Testing eight moments of five fermion modes

The c are fermion operators, and n = c†c. Does any state have these means?
  (a) ⟨n₁⟩ = 0.7, ⟨n₂⟩ = 0.75, ⟨n₅⟩ = 0.55, ⟨n₁n₂⟩ = 0.45, ⟨n₂n₃⟩ = 0.45, ⟨n₄n₅⟩ = 0.1, ⟨c†₁c†₄c₅c₂⟩ = 0, ⟨c†₂c†₄c₅c₃⟩ = −0.2
  (b) ⟨n₁⟩ = 0.5, ⟨n₂⟩ = 0.6, ⟨n₅⟩ = 0.16, ⟨n₁n₂⟩ = 0.42, ⟨n₂n₃⟩ = 0.38, ⟨n₄n₅⟩ = 0.02, ⟨c†₁c†₄c₅c₂⟩ = 0.08, ⟨c†₂c†₄c₅c₃⟩ = 0.16
  (c) ⟨n₁⟩ = 0.76, ⟨n₂⟩ = 0.86, ⟨n₅⟩ = 0.82, ⟨n₁n₂⟩ = 0.26, ⟨n₂n₃⟩ = 0.36, ⟨n₄n₅⟩ = 0.34, ⟨c†₁c†₄c₅c₂⟩ = 0.48, ⟨c†₂c†₄c₅c₃⟩ = −0.3
  (d) ⟨n₁⟩ = 0.24, ⟨n₂⟩ = 0.36, ⟨n₅⟩ = 0.24, ⟨n₁n₂⟩ = 0.1, ⟨n₂n₃⟩ = 0.06, ⟨n₄n₅⟩ = 0.06, ⟨c†₁c†₄c₅c₂⟩ = 0.14, ⟨c†₂c†₄c₅c₃⟩ = −0.18

(a) For A = x₁·c†₂c₁ + x₂·c†₃c₂ + x₃·c†₄c₅ with real x, every state has ⟨A†A⟩ = xᵀMx ≥ 0 (the G condition). Here Mᵢⱼ is the real part of ⟨Oᵢ†Oⱼ⟩, for the operators O in A. The given means are real, so the adjoint of each operator has the same mean:
  M₁₁ = ⟨n₁⟩ − ⟨n₁n₂⟩; M₁₂ = 0; M₁₃ = ⟨c†₁c†₄c₅c₂⟩
  M₂₂ = ⟨n₂⟩ − ⟨n₂n₃⟩; M₂₃ = ⟨c†₂c†₄c₅c₃⟩
  M₃₃ = ⟨n₅⟩ − ⟨n₄n₅⟩
With the given numbers, M = [[0.25, 0, 0], [0, 0.3, −0.2], [0, −0.2, 0.45]]. No principal 2 × 2 minor is negative. Completing squares,
  20xᵀMx = 5x₁² + (2/3)(3x₂ − 2x₃)² + (19/3)x₃².

No square has a negative coefficient, which proves nothing by itself. But the means are those of 2|11100⟩ − 2|11010⟩ − |11001⟩ + 2|10101⟩ − |10011⟩ + |01110⟩ − 2|01101⟩ + |01011⟩ (created in the order of the modes), of squared norm 20.

(b) With the given numbers, M = [[0.08, 0, 0.08], [0, 0.22, 0.16], [0.08, 0.16, 0.14]]. Completing squares,
  50xᵀMx = 4(x₁ + x₃)² + (1/3)(8x₂ + 3x₃)² − (31/3)x₂².

The squared forms are independent, so a negative coefficient makes xᵀMx negative for some x, and no state has these means. For example, A = c†₂c₁ + c†₃c₂ − c†₄c₅ demands ⟨n₁⟩ + ⟨n₂⟩ + ⟨n₅⟩ − ⟨n₁n₂⟩ − ⟨n₂n₃⟩ − ⟨n₄n₅⟩ − 2⟨c†₁c†₄c₅c₂⟩ − 2⟨c†₂c†₄c₅c₃⟩ ≥ 0, but 0.5 + 0.6 + 0.16 − 0.42 − 0.38 − 0.02 − 2·0.08 − 2·0.16 = −0.04.

(c) With the given numbers, M = [[0.5, 0, 0.48], [0, 0.5, −0.3], [0.48, −0.3, 0.48]]. Completing squares,
  50xᵀMx = (5x₂ − 3x₃)² + (3/5)(8x₁ + 5x₃)² − (67/5)x₁².

No state has these means: A = c†₂c₁ − c†₃c₂ − c†₄c₅ demands ⟨n₁⟩ + ⟨n₂⟩ + ⟨n₅⟩ − ⟨n₁n₂⟩ − ⟨n₂n₃⟩ − ⟨n₄n₅⟩ − 2⟨c†₁c†₄c₅c₂⟩ + 2⟨c†₂c†₄c₅c₃⟩ ≥ 0, but 0.76 + 0.86 + 0.82 − 0.26 − 0.36 − 0.34 − 2·0.48 + 2·(−0.3) = −0.08.

(d) With the given numbers, M = [[0.14, 0, 0.14], [0, 0.3, −0.18], [0.14, −0.18, 0.18]]. Completing squares,
  50xᵀMx = 7(x₁ + x₃)² + (1/2)(−9x₂ + 2x₃)² − (51/2)x₂².

No state has these means: A = c†₂c₁ − c†₃c₂ − c†₄c₅ demands ⟨n₁⟩ + ⟨n₂⟩ + ⟨n₅⟩ − ⟨n₁n₂⟩ − ⟨n₂n₃⟩ − ⟨n₄n₅⟩ − 2⟨c†₁c†₄c₅c₂⟩ + 2⟨c†₂c†₄c₅c₃⟩ ≥ 0, but 0.24 + 0.36 + 0.24 − 0.1 − 0.06 − 0.06 − 2·0.14 + 2·(−0.18) = −0.02.